Weighted Anderson clusters for a spin-(½, 1, ½) Heisenberg strip with three sites, two triangles and four squares per cell

Each cell n ∈ ℤ has spins aₙ, bₙ and cₙ of lengths ½, 1 and ½ (ħ = 1), and

H = Σₙ [−aₙ·bₙ + aₙ·cₙ + aₙ·bₙ₊₁ + bₙ·aₙ₊₁ + bₙ·cₙ₊₁ + cₙ·bₙ₊₁ + cₙ·cₙ₊₁].

Bound the ground-state energy per cell, e, by sharing each coupling among its copies in a finite cluster, equally and then optimally.

Gaps come from the printed, rounded bounds.

If the translates of K add up to H, then e is at least K's lowest level. All bounds are verified and rounded outwards. On the consecutive sites a₁, b₁, c₁, a₂, b₂, c₂ (written a₁…c₂), equal shares give

K = −(1/2) (a₁·b₁ + a₂·b₂) + (1/2) (a₁·c₁ + a₂·c₂) + a₁·b₂ + b₁·a₂ + b₁·c₂ + c₁·b₂ + c₁·c₂.

The sectors of K begin at −4.094 for total spin 0 (6 multiplets), −3.424 for 1 (13), −2.264 for 2 (11), −0.551 for 3 (5) and 2 for 4 (1). So e ≥ −4.094.

On b₁…b₃, equal shares give

K = −(1/2) (a₂·b₂ + a₃·b₃) + a₂·c₂ + a₂·b₃ + (1/2) (b₁·a₂ + b₂·a₃ + c₁·b₂ + c₂·b₃) + b₁·c₂ + c₁·c₂.

The lowest sectors of K begin at −3.117 for total spin 0 (13 multiplets), −3.610 for 1 (30), −3.114 for 2 (29) and −2.227 for 3 (17). So e ≥ −3.610.

The lowest multiplet has ⟨a₂·b₂⟩ = 0.388 and ⟨a₃·b₃⟩ = 0.423; ⟨b₁·a₂⟩ = −0.47 and ⟨b₂·a₃⟩ = −0.87; ⟨c₁·b₂⟩ = −0.80 and ⟨c₂·b₃⟩ = −0.41. To first order, moving part of a positive coupling to a copy with a higher mean, or of a negative coupling to a copy with a lower mean, raises the level. Optimizing and rounding gives

K = −0.5 a₂·b₂ − 0.5 a₃·b₃ + a₂·c₂ + a₂·b₃ + b₁·a₂ + b₁·c₂ + c₂·b₃ + c₁·c₂.

The lowest sectors of K begin at −3.082 for total spin 0, −3.439 for 1, −3.332 for 2 and −3.139 for 3. So e ≥ −3.439. This cluster's −3.437 in the table below uses the shares before rounding.

Matrix-product states of bond dimension χ give e ≤ −2.704 (χ = 2), −2.966 (χ = 4), −3.070 (χ = 8), −3.094 (χ = 16), −3.104 (χ = 32) and −3.105 (χ = 48). For 8 of the 15 clusters tried, picked by their results, the table has the lower bound with equal shares, that level's total spin, and the bound with optimized shares. A gap is the distance to −3.105 as a fraction of |e| ≈ 3.105.

cluster | spins | states | equal shares | total spin | gap | optimized | gap | time
a₁…c₂ | 6 | 144 | −4.094 | 0 | 32% | −4.094 | 32% | 0.02 s
b₁…b₃ | 7 | 432 | −3.610 | 1 | 16% | −3.437 | 11% | 0.07 s
c₁…a₄ | 8 | 576 | −3.828 | 0 | 23% | −3.758 | 21% | 0.1 s
a₁…b₃ | 8 | 864 | −3.477 | 3/2 | 12% | −3.401 | 9.5% | 0.1 s
b₁…c₃ | 8 | 864 | −3.444 | 3/2 | 11% | −3.348 | 7.8% | 0.1 s
a₁…c₃ | 9 | 1728 | −3.327 | 2 | 7.1% | −3.285 | 5.8% | 0.4 s
a₁…a₄ | 10 | 3456 | −3.356 | 3/2 | 8.1% | −3.284 | 5.8% | 0.5 s
b₁…c₄ | 11 | 10368 | −3.348 | ½ | 7.8% | −3.266 | 5.2% | 1 s

So −3.266 ≤ e ≤ −3.105. The lower bound comes from the row b₁…c₄, whose shares are listed below. On a₁…c₃ optimizing gains 0.042. With the rest kept equal, reweighting aₙ·bₙ alone recovers 66% of the unrounded gain; aₙ·cₙ, aₙ·bₙ₊₁, bₙ·aₙ₊₁, bₙ·cₙ₊₁, cₙ·bₙ₊₁ and cₙ·cₙ₊₁ alone, 41% (separate gains need not add up).

On b₁…c₄, the rounded shares below, listed from left to right, prove e ≥ −3.266. At the optimum, some state of the lowest level gives all copies of a term one mean. The means are uncertified.

term | copies' means at equal shares | new shares | common mean at the optimum | trial state
aₙ·bₙ | 0.41, 0.40, 0.45 | 0.12, −1.27, 0.15 | 0.428 | 0.436
aₙ·cₙ | 0.24, 0.23, 0.24 | 0.23, 0.61, 0.16 | 0.239 | 0.240
aₙ·bₙ₊₁ | −0.70, −0.83 | 0.38, 0.62 | −0.716 | −0.672
bₙ·aₙ₊₁ | −0.74, −0.58, −0.74 | 0.06, 0.63, 0.31 | −0.706 | −0.672
bₙ·cₙ₊₁ | −0.76, −0.65, −0.74 | 0.51, 0.16, 0.33 | −0.682 | −0.632
cₙ·bₙ₊₁ | −0.85, −0.56, −0.64 | 0.04, 0.81, 0.15 | −0.669 | −0.633
cₙ·cₙ₊₁ | −0.30, −0.28, −0.35 | 0.4, 0.52, 0.08 | −0.304 | −0.301

Periodic rings have the uncertified energies per cell −2.2319 for 3 cells (above [−3.266, −3.105]) and −3.2520 for 4 (inside).

With coupling J on aₙ·cₙ, aₙ·bₙ₊₁, bₙ·aₙ₊₁, bₙ·cₙ₊₁, cₙ·bₙ₊₁ and cₙ·cₙ₊₁, the cluster b₁…b₃ has these rounded best shares. The upper bounds use χ ≤ 16.

J | equal-share bound | shares of aₙ·bₙ | bₙ·aₙ₊₁ | cₙ·bₙ₊₁ | e ≥ | e ≤
0.25 | −1.248 | −0.5, −0.5 | 0.25, 0 | 0, 0.25 | −1.220 | −1.127
0.5 | −2.023 | −0.5, −0.5 | 0.5, 0 | 0, 0.5 | −1.954 | −1.775
1.5 | −5.221 | −0.5, −0.5 | 1.5, 0 | 0, 1.5 | −4.932 | −4.428
2 | −6.844 | −0.5, −0.5 | 2, 0 | 0, 2 | −6.427 | −5.767